Two electrons in a prolate quantum dot

Two electrons in a trap with frequencies 1.5, 1.5 and 1 have the relative Hamiltonian H = p² + ¼[2.25(x² + y²) + z²] + λ/r on ℝ³, in oscillator units, with λ = 20. E₁ ≤ E₂ ≤ … are its triplet levels that are even in z, with angular momentum 1 about that axis.

Bounds, including ρ, are rounded outwards (lower ones down, upper ones up). Gaps come from the printed numbers.

At λ = 0, the levels (i + ½) + 1.5(j + 1), with i even and j = 1, 3, …, begin with 3.5 at (0, 1), 5.5 at (2, 1), 6.5 at (0, 3), 7.5 at (4, 1), 8.5 at (2, 3), 9.5 at (0, 5), 9.5 at (6, 1), 10.5 at (4, 3), 11.5 at (2, 5), 11.5 at (8, 1), 12.5 at (0, 7), 12.5 at (6, 3) and 13.5 at (4, 5). The tangent 20/r ≥ 30/3.44 − 10r²/3.44³ takes 0.98262 off each squared trap frequency, leaving modes 0.1318 and 1.1258. So E₁ ≥ 11.038 from 8.7209 + 0.5 × 0.1318 + 2 × 1.1258 and E₂ ≥ 11.302 from 8.7209 + 2.5 × 0.1318 + 2 × 1.1258.

Trial functions are rᵏ Y(l, m = 1) exp(−0.3r²), with θ the angle from the z axis and |l| ≤ k ≤ D. H sends rᵏ to [l(l + 1) − k(k + 1)]rᵏ⁻² + λrᵏ⁻¹ + (1.2k + 1.8)rᵏ + (0.2025 − 0.3125 cos²θ)rᵏ⁺², and between l = 1, 3 and 5, cos²θ has diagonal 1/5, 7/15, 19/39 and couplings √(8/175) and √(40/693).

Levels rise with λ, and if Eₙ₊₁ ≥ ρ, a state with mean η < ρ and variance σ² proves Eₙ ≥ η − σ²/(ρ − η). So start from E₁₃ ≥ 13.5, and raise λ while the Ritz value of E₁₂ (D = 28) stays under that.
λ | Ritz values just below η | η − σ²/(ρ − η) | from here on
2 | 11.15, 12.09, 12.19, 13.08 | 13.3744 − (2.3×10⁻¹³)/(13.5 − 13.3744) | E₁₂ ≥ 13.374
2.5 | 10.67, 11.31, 12.24, 12.36 | 13.2260 − (1.3×10⁻¹¹)/(13.374 − 13.2260) | E₁₁ ≥ 13.225
4.5 | 10.93, 11.54, 11.95, 12.82 | 13.0252 − (6.3×10⁻¹³)/(13.225 − 13.0252) | E₁₀ ≥ 13.025
5 | 10.32, 11.08, 11.74, 12.12 | 12.9592 − (6.6×10⁻¹²)/(13.025 − 12.9592) | E₉ ≥ 12.959
7 | 10.01, 11.01, 11.70, 12.49 | 12.8055 − (2.4×10⁻¹⁴)/(12.959 − 12.8055) | E₈ ≥ 12.805
7.5 | 9.92, 10.20, 11.18, 11.85 | 12.6583 − (6.0×10⁻¹⁴)/(12.805 − 12.6583) | E₇ ≥ 12.658
10 | 9.39, 10.76, 11.14, 12.03 | 12.60104 − (3.32×10⁻¹³)/(12.658 − 12.60104) | E₆ ≥ 12.601
11.5 | 8.98, 9.93, 11.24, 11.69 | 12.5291 − (1.6×10⁻¹⁴)/(12.601 − 12.5291) | E₅ ≥ 12.529
13.5 | 9.70, 10.64, 11.86 | 12.3758 − (3.5×10⁻¹⁵)/(12.529 − 12.3758) | E₄ ≥ 12.375
15 | 10.22, 11.17 | 12.3128 − (1.0×10⁻¹⁴)/(12.375 − 12.3128) | E₃ ≥ 12.312
18 | 11.18 | 12.19202 − (8.17×10⁻¹⁶)/(12.312 − 12.19202) | E₂ ≥ 12.192

At λ = 20, take ρ = 12.192. The same inequality, Temple's, now bounds E₁ from the unrounded η and σ². E₁'s gap is relative to its Coulomb shift 8.29.
D | functions | E₁ | σ² for E₁ | gap | time
4 | 6 | [5.45, 12.09] | 0.70 | 80% | 5 ms
6 | 12 | [11.33, 11.84] | 0.18 | 6.2% | 7 ms
8 | 20 | [11.728, 11.795] | 0.026 | 0.81% | 10 ms
12 | 42 | [11.78956, 11.78990] | 0.00013 | 0.0041% | 20 ms
16 | 72 | [11.78987687, 11.78987746] | 2.3×10⁻⁷ | 7.1×10⁻⁶% | 40 ms
24 | 156 | [11.789877434, 11.789877435] | 1.5×10⁻¹³ | 1.2×10⁻⁸% | 90 ms
Neither 5.5 nor 11.302 could have served as Temple's ρ for E₁. E₁'s trial state has weights 0.3602, 0.5148, 0.1131, 0.0111, 0.0007 in l = 1, 3, 5, 7, 9, and under 0.0001 in each other l.